A spin-1 Coulomb problem with Rashba coupling, in an in-plane Zeeman field

In effective atomic units, H = ½p² + ½(S_xp_y − S_yp_x) − S_x − 1/r, with spin-1 matrices S. Enclose E, the lowest level with even parity under x → −x combined with 2S_x² − 1, in the 2D continuum.

Bounds are rounded outwards (lower ones down, upper ones up), and each ε up to which W ≥ 0 is proved is rounded down. Gaps and percentages come from the printed numbers.

Without the attraction, H₀ has the lowest band ½p² − √((½p_y − 1)² + (½p_x)²). At its minimum the spin lies along the field, and the energy is E₀ = −0.5²/2 − 1 = −1.125. Below, a label (m, spin) stands for its normalized projection on the mirror sector, so that m = 0 with +1 has the spinor (|+1⟩ + |−1⟩)/√2.

Absorbing the coupling into a matrix gauge field costs at most (0.25 + 0.25)/2, so the diamagnetic inequality gives E ≥ −2 − 0.25 − 1 = −3.25. Giving 0.395p² to the attraction puts its lowest level in this sector, n = 1/2, at −2/0.79. Then the band of H₀ − 0.395p² starts at −0.5²/0.42 − 1 = −67/42. Together, E ≥ −4.127. From above, the trial function e^(−λr) with n, m, spin = 1/2, 0, 0 has ⟨H⟩ = 0.5λ² − 2λ, and λ = 2 gives E ≤ −2.

To prove E ≥ ε, show that H − ε has no negative eigenvalue. For a share t of the kinetic energy, write H − ε = [t(p² + λ²)/2 − 1/r] + W. The bracket is diagonal in the Sturmians, which are Coulomb functions with the common exponent λ and ⟨1/r⟩ = 1. Its entries are tλn − 1, with n = radial nodes + |m| + ½, so only the first few are negative. If W ≥ 0, then W ≥ WP(PWP)⁻¹PW for any projector P (Aronszajn), and with P on a few Sturmians that leaves a finite matrix.

Now P takes all Sturmians with n ≤ N. The upper bound is Rayleigh–Ritz's in the same shells, with its own λ, and both are checked in interval arithmetic.
N | functions | λ | t | lower | upper | gap/binding | seconds, given λ
1/2 | 2 | 2.1 | 0.76 | −3.220 | −3.00 | 0.11 | 0.009
3/2 | 7 | 2.1 | 0.75 | −3.1722 | −3.1663 | 0.0029 | 0.009
5/2 | 15 | 2.1 | 0.75 | −3.170686 | −3.170580 | 5.2e-5 | 0.01
9/2 | 40 | 2.1 | 0.75 | −3.170656739 | −3.170656692 | 2.3e-8 | 0.01
The binding energy obeys 2.045656692 ≤ E₀ − E ≤ 2.045656739, and relative gaps use its lower end. The earlier lower bounds fall short of the best upper one by 3.9% (diamagnetic inequality) and 47% (shared kinetic energy).

At N = 5/2 and λ = 2.1, a small t leaves more Sturmians with tλn < 1, and a large t makes W ≥ 0 fail sooner:
t | 1/(tλ) | W ≥ 0 is proved up to ε = | lower
0.08 | 5.95 | −1.313 | none found
0.2 | 2.38 | −1.598 | −3.1717
0.4 | 1.19 | −2.091 | −3.17085
0.75 | 0.635 | −3.154 | −3.170686
0.87 | 0.547 | −3.880 | −3.881

The best Ritz function's moments (uncertified), with the first trial's in brackets, are ⟨1/r⟩ ≈ 4.03 (4.00), ⟨r⟩ ≈ 0.495 (0.500), ⟨S_xp_y − S_yp_x⟩ ≈ −0.681 (0) and ⟨S_x⟩ ≈ 0.988 (0). The weights of abs(m) = 0, 1 and 2 are 0.9467, 0.0527 and 5.6e-4.

Other levels, bounded the same way:
sector | level | lower | upper | level − E ≥ | ≤
odd mirror parity | 1 | −2.1525 | −2.1524 | 1.0181 | 1.0183

Varying the Zeeman field:
Zeeman field | E₀ | binding at least | at most
0 | −0.125 | 2.1149 | 2.1150
0.5 | −0.625 | 2.0534 | 2.0535
1 | −1.125 | 2.0456 | 2.0457
2 | −2.125 | 2.0364 | 2.0365
4 | −4.125 | 2.0266 | 2.0267